A local average in the hard-core lattice gas on the honeycomb lattice with third neighbours

The infinite honeycomb lattice with third neighbours has sites A and B in each cell (x,y). With a bare letter meaning cell 0, the bonds of type 1 are the translates of A–B, A–B(−1,0) and A–B(0,−1); those of type 2 are the translates of A–B(−1,−1), A–B(−1,1) and A–B(1,−1). Each site holds n = 0 or 1 particles. The Boltzmann weight has a factor (1 − nᵢnⱼ) for each bond of type 1 and (2/3)^(nᵢnⱼ) for each bond of type 2. Bound ⟨nᵢ⟩ on site A, averaged over the lattice's symmetries, in any periodic Gibbs state.

Bounds are rounded outwards (lower ones down, upper ones up), and the gaps between them come from the printed numbers.

Averaging over lattice symmetries keeps a state Gibbs. In a Gibbs state any finite set of free sites has Boltzmann probabilities given its boundary (the Dobrushin–Lanford–Ruelle equations), but the boundary's distribution is unknown. So any quantity's average lies between its least and greatest conditional mean, and terms that average to zero by symmetry may be added to it first. The tables give these conditional means, with one boundary state for each distinct row of means, and in each ⟨X⟩ is the wanted average. Boundary states that break an exclusion, or leave the free sites no allowed state, cannot occur and are left out.

Let site 0 = A be free, with the boundary 1 = B, 2 = B(−1,0), 3 = B(0,−1), 4 = B(−1,−1), 5 = B(−1,1), 6 = B(1,−1). Take X = n₀, Y = (n₁ + n₂ + n₃)/3 and V = (n₄ + n₅ + n₆)/3. By symmetry ⟨X⟩ = ⟨Y⟩ and ⟨X⟩ = ⟨V⟩.
boundary | odds 0:1 | X | Y | V | X − (7/13)(X − Y) − (1/10)(X − V) | X − (1/3)(X − Y)
000000 | 1:1 | 1/2 | 0 | 0 | 0.181 | 1/3
000001 | 3:2 | 2/5 | 0 | 1/3 | 0.178 | 0.267
000011 | 9:4 | 4/13 | 0 | 2/3 | 451/2535 | 0.205
000111 | 27:8 | 8/35 | 0 | 1 | 0.183 | 0.152
001000 | 1:0 | 0 | 1/3 | 0 | 0.179 | 0.111
001001 | 1:0 | 0 | 1/3 | 1/3 | 0.213 | 0.111
001011 | 1:0 | 0 | 1/3 | 2/3 | 0.246 | 0.111
001111 | 1:0 | 0 | 1/3 | 1 | 0.279 | 0.111
011000 | 1:0 | 0 | 2/3 | 0 | 0.359 | 0.222
011001 | 1:0 | 0 | 2/3 | 1/3 | 0.392 | 0.222
011011 | 1:0 | 0 | 2/3 | 2/3 | 0.426 | 0.222
011111 | 1:0 | 0 | 2/3 | 1 | 0.459 | 0.222
111000 | 1:0 | 0 | 1 | 0 | 0.538 | 1/3
111001 | 1:0 | 0 | 1 | 1/3 | 0.572 | 1/3
111011 | 1:0 | 0 | 1 | 2/3 | 0.605 | 1/3
111111 | 1:0 | 0 | 1 | 1 | 0.638 | 1/3
X − (7/13)(X − Y) − (1/10)(X − V) is least at 000011, so ⟨X⟩ ≥ 451/2535. X − (1/3)(X − Y) is greatest at 000000, 111000 and three other rows, so ⟨X⟩ ≤ 1/3.

Using every such identity gives a linear program for the boundary states' probabilities. Each row below adds one set of free sites, which replaces any that it contains. Gaps are relative to |⟨nᵢ⟩|, which is 0.232 at the last row's midpoint.
region added | unknowns | ⟨nᵢ⟩ ≥ | ⟨nᵢ⟩ ≤ | gap | time
each single site | 20 | 0.178 | 0.334 | 67% | <0.01 s
B(−1,−1), A | 164 | 0.199 | 0.261 | 27% | 0.03 s
B(−1,0), A | 242 | 0.207 | 0.253 | 20% | 0.07 s
B(0,−1), A(1,−1), A | 528 | 0.221 | 0.245 | 10% | 0.4 s
A, B, A(1,0), A(0,1) | 364 | 0.221 | 0.245 | 10% | 0.1 s
B(0,−1), B(−1,0), A, B, A(1,0), A(0,1) | 947 | 0.224 | 0.240 | 6.9% | 2 s

In row 3, the range is [0.000, 0.334] from one region and its own symmetries alone, [0.183, 0.286] with identities between single sites and [0.203, 0.256] with those between pairs. The largest shifts, in total variation, that each neighbour alone can cause in a site's distribution sum to as much as 3×1/2 + 3×1/10 = 1.80, so Dobrushin's criterion does not apply. With the weight (2/3)^(nᵢnⱼ) changed to w^(nᵢnⱼ), row 3 gives [0.178, 0.252] at w = 1/3, [0.194, 0.253] at w = 1/2, [0.216, 0.254] at w = 4/5 and [0.220, 0.255] at w = 7/8.